Replacing the long-range repulsion in an 11-dot piece of the triangular lattice by a short-range lower bound

The dots, with one orbital each, lie on a triangular grid:

   1   2   3
 4   5   6   7
       8   9  10
            11

The 20 nearest-neighbour bonds are 1–2–3, 4–5–6–7, 8–9–10–11, 1–4, 1–5, 2–5, 2–6, 3–6, 3–7, 5–8, 6–8, 6–9, 7–9, 7–10 and 9–11. The Hamiltonian is H = −t Σ hᵢⱼ + U Σ nᵢ↑nᵢ↓ + Σ Vᵢⱼnᵢnⱼ, where hᵢⱼ = Σσ (c†ᵢσ cⱼσ + h.c.) hops along a bond. Here t = 1 and U = 20, so energies are in units of t. The last sum has each pair of dots once. At r spacings apart, Vᵢⱼ is 4/r rounded to 0.01.

E₀ is the lowest energy of this finite extended Hubbard model with three electrons. How much of the repulsion can a short-range model keep, while staying below it as an operator?

Bounds are rounded outwards (lower ones down, upper ones up), and the uniform repulsion W is rounded down. Errors come from the printed numbers.

Up to one-body terms the repulsion is ½Σᵢⱼ Vᵢⱼnᵢnⱼ, with Vᵢᵢ = U. Some of its rows are:
dot 1: 20.00, 4.00, 2.00, 4.00, 4.00, 2.31, 1.51, 2.00, 1.51, 1.15, 1.11
dot 2: 4.00, 20.00, 4.00, 2.31, 4.00, 4.00, 2.31, 2.31, 2.00, 1.51, 1.33
dot 3: 2.00, 4.00, 20.00, 1.51, 2.31, 4.00, 4.00, 2.00, 2.31, 2.00, 1.51
dot 4: 4.00, 2.31, 1.51, 20.00, 4.00, 2.00, 1.33, 2.31, 1.51, 1.11, 1.15
dot 5: 4.00, 4.00, 2.31, 4.00, 20.00, 4.00, 2.00, 4.00, 2.31, 1.51, 1.51
dot 6: 2.31, 4.00, 4.00, 2.00, 4.00, 20.00, 4.00, 4.00, 4.00, 2.31, 2.00

Put xᵢ = nᵢ − ρᵢ, with ρ = (0.35, 0.22, 0.25, 0.34, 0.26, 0.28, 0.22, 0.13, 0.26, 0.35, 0.34) rounded from the symmetry-averaged density of H's numerical ground state, so that Σxᵢ = 0; all eigenvalues below are on such neutral vectors. If V − W is positive semidefinite on them, dropping ½x·(V − W)x can only lower the energy. This is Onsager's argument, and it leaves the repulsion W and a one-body potential. The simpler model's ground state, tried in the full H, also gives an upper bound. A uniform on-site W can be as large as V's least eigenvalue, 14.460, whose charge pattern is (0.11, −0.38, 0.40, −0.17, 0.43, −0.10, −0.38, −0.29, 0.43, 0.11, −0.17). With W = 14.46, the dropped term's mean in H's numerical ground state is spread over V's eigenvectors as follows.

eigenvalue v | ⟨x²⟩ along it | ½(v − 14.46)⟨x²⟩
14.460 | 0.2399 | 0.000
14.572 | 0.2692 | 0.015
15.001 | 0.2828 | 0.076
15.355 | 0.2212 | 0.099
15.717 | 0.2790 | 0.175
16.204 | 0.2863 | 0.250
17.243 | 0.2371 | 0.330
19.159 | 0.1564 | 0.367
20.809 | 0.1278 | 0.406
25.119 | 0.0609 | 0.325

A small semidefinite program then chooses, for each of two ranges, a W that is positive semidefinite on neutral vectors and makes that mean nearly least, and V − W ⪰ 0 is checked exactly after rounding. The table has one entry of each symmetry class where some W isn't 0.

dot or pair | V | W on-site | W up to one bond
1 | 20.00 | 15.30 | 17.64
2 | 20.00 | 13.46 | 16.65
3 | 20.00 | 14.76 | 17.16
4 | 20.00 | 15.69 | 17.73
5 | 20.00 | 14.01 | 17.07
6 | 20.00 | 14.88 | 16.80
8 | 20.00 | 15.80 | 16.66
1–2 | 4.00 | 0 | 1.41
1–4 | 4.00 | 0 | 1.97
1–5 | 4.00 | 0 | 1.69
2–3 | 4.00 | 0 | 1.36
2–5 | 4.00 | 0 | 1.21
2–6 | 4.00 | 0 | 1.08
3–6 | 4.00 | 0 | 1.04
4–5 | 4.00 | 0 | 1.70
5–6 | 4.00 | 0 | 1.29
5–8 | 4.00 | 0 | 1.20
6–8 | 4.00 | 0 | 1.42

Each interacting model's energy is certified by Cholesky factorization in every spin sector, in about 0.07 s. The best determinant found gives −1.752, which is 0.659 above the last row's upper bound. Errors are measured from that bound, as shares of this correlation energy.

W | largest eigenvalue of V − W | dropped term's mean in H's state | Σ⟨nᵢ↑nᵢ↓⟩ in the simpler model | E₀ ≥ | E₀ ≤ | lower bound's error
none (Hartree) | 25.12 | 17.664 | 0.22 | −22.015 | 2.027 | 2975%
uniform on-site | 10.66 | 2.043 | 0.02 | −4.628 | −2.189 | 336%
on-site | 10.38 | 1.692 | 0.02 | −4.310 | −2.154 | 288%
up to one bond | 3.72 | 0.440 | 0.01 | −2.868 | −2.394 | 69%
all of V | 0.00 | 0.000 | 0.01 | −2.412 | −2.411 | –

Cutting V off in the fluctuations x, while keeping the one-body potential, isn't safe. Taking U alone or U and the bonds' Vᵢⱼ as W leaves least eigenvalues of −5.54 and −5.60 in V − W, and gives energies of about 1.383 and −2.218, both above E₀.